A particle in a convex heptagon

The vertices are A(0, 0), B(7, 0), C(10, 2), D(10, 5), E(8, 5), F(4, 4) and G(0, 1). Bound the lowest eigenvalue λ of the continuum −∇² with hard walls.

Bounds are rounded outwards (lower ones down, upper ones up), and mean energies are rounded up. Gaps and errors come from the printed bounds.

Each side has a linear function d that vanishes on it, and a point's distance from it is d/|∇d|.

side | function | length | value at (13/2, 5/2) | length/distance
AB | d₁ = y | 7 | 5/2 | 14/5
BC | d₂ = 3y + 14 − 2x | √13 | 17/2 | 26/17
CD | d₃ = 10 − x | 3 | 7/2 | 6/7
DE | d₄ = 5 − y | 2 | 5/2 | 4/5
EF | d₅ = x + 12 − 4y | √17 | 17/2 | 2
FG | d₆ = 3x + 4 − 4y | 5 | 27/2 | 50/27
GA | d₇ = x | 1 | 13/2 | 2/13

The area is S = 35, the perimeter P = 25.729, and the last column adds up to Q = 9.9923. As 5d₁ + d₂ + 2d₅ = 38, the inradius is R ≤ 38/(5 + √13 + 2√17) ≤ 2.255. With j = 2.4048255… the first zero of J₀, the classical inequalities for convex regions give:

name | inequality | bound
Hersch | λ ≥ (π/2R)² | 0.4852
Makai | λ ≥ (πP/4S)² | 0.3333
Faber–Krahn | λ ≥ πj²/S | 0.5190
Pólya–Szegő | λ ≤ j²Q/2S | 0.8256
Pólya | λ ≤ (πP/2S)² | 1.334

Next, |∇ψ|² = (1/5)(∂xψ + 2∂yψ)² + (1/5)(2∂xψ − ∂yψ)². The longest chords in these directions are (5/2)×(1, 2) (between E and (11/2, 0)) and (18/7)×(2, −1) (between F and (64/7, 10/7)). On a chord t×v, the squared derivative along v costs at least π²/t², so λ ≥ π²(4/125 + 49/1620) ≥ 0.6143.

Barta's bound is the infimum of −∇²φ/φ for a positive φ. With φ = d₁^0.8 d₂^0.2 d₃^0.9 d₄^0.2 d₅^0.8 d₆^0.2 d₇^0.9 that ratio is

0.16/d₁² + 2.08/d₂² + 0.09/d₃² + 0.16/d₄² + 2.72/d₅² + 4/d₆² + 0.09/d₇² − 0.96/(d₁d₂) + 0.32/(d₁d₄) + 5.12/(d₁d₅) + 1.28/(d₁d₆) − 0.72/(d₂d₃) + 0.24/(d₂d₄) + 4.48/(d₂d₅) + 1.44/(d₂d₆) + 0.72/(d₂d₇) + 1.44/(d₃d₅) + 1.08/(d₃d₆) + 1.62/(d₃d₇) − 1.28/(d₄d₅) − 0.32/(d₄d₆) − 6.08/(d₅d₆) − 1.44/(d₅d₇) − 1.08/(d₆d₇).

Exact Bernstein coefficients on 15 triangles show it to be at least 0.487. At (6.2, 2.5), where d = (2.5, 9.1, 3.8, 2.5, 8.2, 12.6, 6.2), it is 0.4890. This bound is below Faber–Krahn's.

Crouzeix–Raviart elements prove λ₂ ≥ 1.22, so Temple's bound is mean − variance/(1.22 − mean). The trial states are d₁d₂d₃d₄d₅d₆d₇ times a polynomial. The mean energy and variance below belong to the polynomial that is best for Temple, and Rayleigh's upper bound has its own.

degree | terms | mean | variance | Temple | Rayleigh | gap/Rayleigh | time
0 | 1 | 0.8932 | 0.586 | no bound | 0.8932 | – | 9 ms
1 | 3 | 0.8171 | 0.473 | no bound | 0.8082 | – | 10 ms
2 | 6 | 0.7775 | 0.375 | no bound | 0.7511 | – | 10 ms
4 | 15 | 0.7639 | 0.29335 | 0.1207 | 0.7273 | 83% | 20 ms
6 | 28 | 0.7523 | 0.22836 | 0.2640 | 0.7214 | 63% | 50 ms
8 | 45 | 0.7427 | 0.17542 | 0.3751 | 0.7197 | 48% | 80 ms

Lehmann–Goerisch with 816 quintic finite-element functions gives 0.7180914 ≤ λ ≤ 0.7180924. Measured from the latter, Temple's error at degree 8 is about 210 times Rayleigh's. At E, with 166.0°, ψ grows as r^1.08, but these polynomials as r².